Weighted cluster bounds for the Hubbard model on the chain at n = 1

Spin-½ electrons move on an infinite one-dimensional lattice. The bonds are j–(j+1). Each site has two bonds.

  H = −Σ_bonds t T_ij + Σ_sites (U/2) q_i²,

with T_ij = Σ_σ (c†_iσ c_jσ + h.c.) and q_i = n_i − 1. Here t = 1 and U = 6. There is n = 1 electron per site, and e is the ground-state energy per site. How well do clusters of 2 to 8 sites, and stars, bound e from below?

Bounds are rounded outwards (lower ones down, upper ones up), and levels are rounded down unless marked “about”. Unless stated otherwise, gaps and percentages come from the printed numbers.

Single bonds. Sharing each site's terms equally among its bonds writes H as a sum of two-site operators h.
  1 per cell: h = −T_12 + 1.5(q_1² + q_2²). Its covalent and even ionic singlets form [[0, −2], [−2, 3]]. With N = 0 to 4 electrons the lowest levels are 3, 0.5, −1, 0.5 and 3.
The minima add, so e ≥ −1.

Stars. Give each site its own terms and half of each of its bonds. Its neighbours then enter through a single orbital 2, with hopping ½√(Σt²).
  Σt² = 2 × 1², so h = −√0.5 T_12 + 3 q_1², with lowest levels 3, 1.5 − 0.5√11 ≥ −0.1584, 1.5 − 0.5√17 ≥ −0.5616, 1.5 − 0.5√11 ≥ −0.1584 and 3 for N = 0 to 4.
So e ≥ −0.5616.

Upper bounds come from trial states. Uncorrelated sites, filled at random so as to minimize just the on-site terms, have energy 0. A Hartree–Fock state in a doubled cell (local spins up to 0.45, hardly any net spin) gives e ≤ −0.32409. Matrix-product states of bond dimension 16, 40 and 100 give e ≤ −0.41941, −0.41998 and −0.42006. A gap is the distance from a lower bound to −0.42006, relative to the energy 0.42006 gained over the uncorrelated sites.

Anderson's clusters. Averaging a ground state over the lattice's symmetries keeps its energy and gives equivalent terms equal means. So if a cluster operator h has the same total coefficient, for each type of term, as one cell of H, then e = ⟨h⟩, which is at least the lowest level λ of h over all sectors of particle number and Sᶻ. Particle–hole symmetry makes a chemical potential unnecessary. A cluster's means refer to the lowest state of h, or to a mixture if there are several. The table gives the lower bound on e when each total is shared equally, and when the shares are optimized.
row | sites | bonds | largest sector | equal weights | optimized | gap | seconds
(a) | 0 1 2 | 2 | 9 | −0.61804 | −0.53519 | 27% | <0.1
(b) | 0 1 2 3 | 3 | 36 | −0.59831 | −0.49158 | 17% | <0.1
(c) | 0 1 2 3 4 | 4 | 100 | −0.52919 | −0.44785 | 6.6% | 0.1
(d) | 0 1 2 3 4 5 | 5 | 400 | −0.52481 | −0.44176 | 5.2% | 0.4
(e) | 0 1 2 3 4 5 6 | 6 | 1225 | −0.49567 | −0.43108 | 2.6% | 1
(f) | 0 1 2 3 4 5 6 7 | 7 | 4900 | −0.49411 | −0.43004 | 2.4% | 12
Optimized, (b) with 4 sites beats every equal-weight row.

Number the sites as listed, from 1. Row (a) has bonds 12 23. Its optimized weights round to
  h = −(T_12 + T_23)/2 + 0.46(q_1² + q_3²)/2 + 2.54 q_2².
With 0, 1, 2, … electrons the lowest levels are about 3.00, 0.26, −0.38, −0.535, −0.38, 0.26, 3.00. The proved minimum gives e ≥ −0.53519.

Row (c) has bonds 12 23 34 45. Its optimized weights round to
  h = −0.3(T_12 + T_45)/2 − 0.7(T_23 + T_34)/2 + 0.02(q_1² + q_5²)/2 + 1.74(q_2² + q_4²)/2 + 1.24 q_3².
The levels are about 3.00, 1.41, 0.32, −0.35, −0.434, −0.448, −0.434, −0.35, 0.32, 1.41, 3.00. The proved minimum gives e ≥ −0.44785.

Row (d) has bonds 12 23 34 45 56. Its optimized weights round to
  h = −0.17(T_12 + T_56)/2 − 0.5(T_23 + T_45)/2 − 0.33 T_34 + 0.02(q_1² + q_6²)/2 + 0.99(q_2² + q_5²)/2 + 1.99(q_3² + q_4²)/2.
The levels are about 3.00, 1.61, 0.59, 0.05, −0.398, −0.418, −0.442, −0.418, −0.398, 0.05, 0.59, 1.61, 3.00. The proved minimum gives e ≥ −0.44183. A separate certificate, not shown, has less rounded coefficients, and its own minimum over all particle numbers gives −0.44176.

Row (e) has bonds 12 23 34 45 56 67. In its certificate, h is the sum over rows of the coefficient times the average of the operators.
operators | equal share | mean at equal shares (uncertified) | optimized coefficient, rounded
T_ij, total −1:
  T_12, T_67 | 1/3 | 1.05 | −0.13
  T_23, T_56 | 1/3 | 0.73 | −0.35
  T_34, T_45 | 1/3 | 0.87 | −0.52
q_i², total 3:
  q_1², q_7² | 2/7 | 0.10 | −0.01
  q_2², q_6² | 2/7 | 0.15 | 0.75
  q_3², q_5² | 2/7 | 0.14 | 1.4
  q_4² | 1/7 | 0.15 | 0.86
The levels are about 3.00, 1.83, 0.94, 0.32, −0.10, −0.410, −0.430, −0.431, −0.430, −0.410, −0.10, 0.32, 0.94, 1.83, 3.00. The proved minimum gives e ≥ −0.43119. A separate certificate with less rounded coefficients gives −0.43108. Equal weights let ⟨T_12⟩ exceed ⟨T_23⟩ by 0.32, and the optimum brings both to about 0.80.

Reweighting (e) gains 0.06459, or 85% of its gap at equal weights. By the unrounded bounds of separate runs, reweighting only q_i² gives 40% of that gain and only T_ij gives 9%.

The gap 0.01102 of (e) splits among the terms of H by the difference of their uncertified means:
term | coefficient per site | mean in the bound | in the best trial state | part of the gap
T_ij | −1 | 0.79719 | 0.76911 | 0.0281
q_i² | 3 | 0.12204 | 0.11635 | −0.0171

Result: −0.43004 ≤ e ≤ −0.42006, a gap of 2.4%. The lower bound comes from row (f), by a separate certificate that is not shown. The best mean-field energy found, −0.32409, is too high by 0.09597 to 0.10595.